Relaxation rate of a birth–death process with cooperatively repressed production

A count n = 0, 1, 2, … rises by one at rate b(n) = 100/(n² + 9) (cooperatively repressed production) and falls by one at rate d(n) = n (decay). Bound the generator's gap Δ, with no cut-off on n.

Bounds are rounded outwards (lower ones down, upper ones up), and the constant B in Hardy's inequality is rounded up. Percentages come from the printed bounds.

For any observable f, the differences f(n+1) − f(n) decay under a tridiagonal matrix whose row n is −d(n), a(n) = b(n) + d(n+1), −b(n+1). Constants drop out, so its lowest level is Δ. A positive trial vector with successive ratios v(n) gives Chen's Barta-type bound Δ ≥ inf κ(n), κ = a(n) − d(n)/v(n−1) − b(n+1)v(n).
With v = 1, κ = (n⁴ + 2n³ + 19n² + 218n + 190)/[(n² + 9)(n² + 2n + 10)], and runs 19/9, 43/13, 3.14, 23/9, 35/17, 1.72, …. Its infimum is the limit n → ∞, so Δ ≥ 1.
With v = 21/20, κ = (n⁵ + 23n⁴ + 61n³ + 312n² + 4668n + 3045)/[21(n² + 9)(n² + 2n + 10)], and runs 29/18, 2.971, 2.954, 2.498, 2.102, 1.846, 1.698, 1.619, 1.584, 1.576, 1.586, 1.607, …. Its least value is at n = 9, so Δ ≥ 1.57.

From π(n+1)/π(n) = b(n)/d(n+1), the equilibrium π runs 0.0015, 0.016, 0.082, 0.211, 0.293, 0.235, 0.115, 0.037, 0.0079, …, with median 4. Hardy's inequality gives Δ ≥ 1/(4B), where B is the largest product of a tail's probability and the resistance Σ1/(πb) between it and the median. From the unrounded π, the largest on each side are 0.3114 × 0.8525 for n ≤ 3 and 0.1607 × 2.302 for n ≥ 6. So Δ ≥ 1/(4 × 0.37) ≥ 0.675.

To force κ ≥ x, take p(n) = b(n+1)v(n) from the pivots p(n) = a(n) − x − b(n)d(n)/p(n−1):
n | b | d | a | p at x = 2.17, rounded down | at 2.18, up
0 | 100/9 | 0 | 109/9 | 9.941 | 9.932
1 | 10 | 1 | 12 | 8.824 | 8.814
2 | 100/13 | 2 | 139/13 | 6.778 | 6.767
3 | 50/9 | 3 | 86/9 | 4.926 | 4.913
4 | 4 | 4 | 9 | 3.581 | 3.564
5 | 50/17 | 5 | 152/17 | 2.664 | 2.635
6 | 20/9 | 6 | 83/9 | 2.047 | 1.983
7 | 50/29 | 7 | 282/29 | 1.658 | 1.458
8 | 100/73 | 8 | 757/73 | – | 0.6735
9 | 10/9 | 9 | 100/9 | – | −5.916
As p(7) ≥ (6/5)b(8), continue with v = 6/5. Then κ(8 + j) − 2.17 ≥ (50j⁵ + 1749j⁴ + 24216j³ + 153799j² + 427446j + 393930)/[300(j² + 16j + 73)(j² + 18j + 90)] ≥ 0, so Δ ≥ 2.17. The pivot −5.916 shows that a finite block has a level at or below 2.18, so Δ ≤ 2.18.

The same two tests, with x optimized:
pivots kept | tail v | Δ ≥ | Δ ≤ | width over the best upper bound | seconds
2 | 7/6 | 2.03 | 8.90 | 316% | 0.2
3 | 11/9 | 2.132 | 6.53 | 202% | 0.2
5 | 11/9 | 2.134 | 3.45 | 61% | 0.2
7 | 6/5 | 2.1675 | 2.37 | 9.3% | 0.2
9 | 8/7 | 2.17410 | 2.185 | 0.50% | 0.2
10 | 8/7 | 2.17412 | 2.1756 | 0.068% | 0.2
12 | 10/9 | 2.17414 | 2.17417 | 0.0014% | 0.2

So 2.17414 ≤ Δ ≤ 2.17417, a width of 0.0014% of the upper bound. Hardy reaches 31% of that bound, and v = 21/20 reaches 72%. The test function n has ⟨b⟩/Var n ≈ 4.18/1.86, about 1.03 times that bound (uncertified).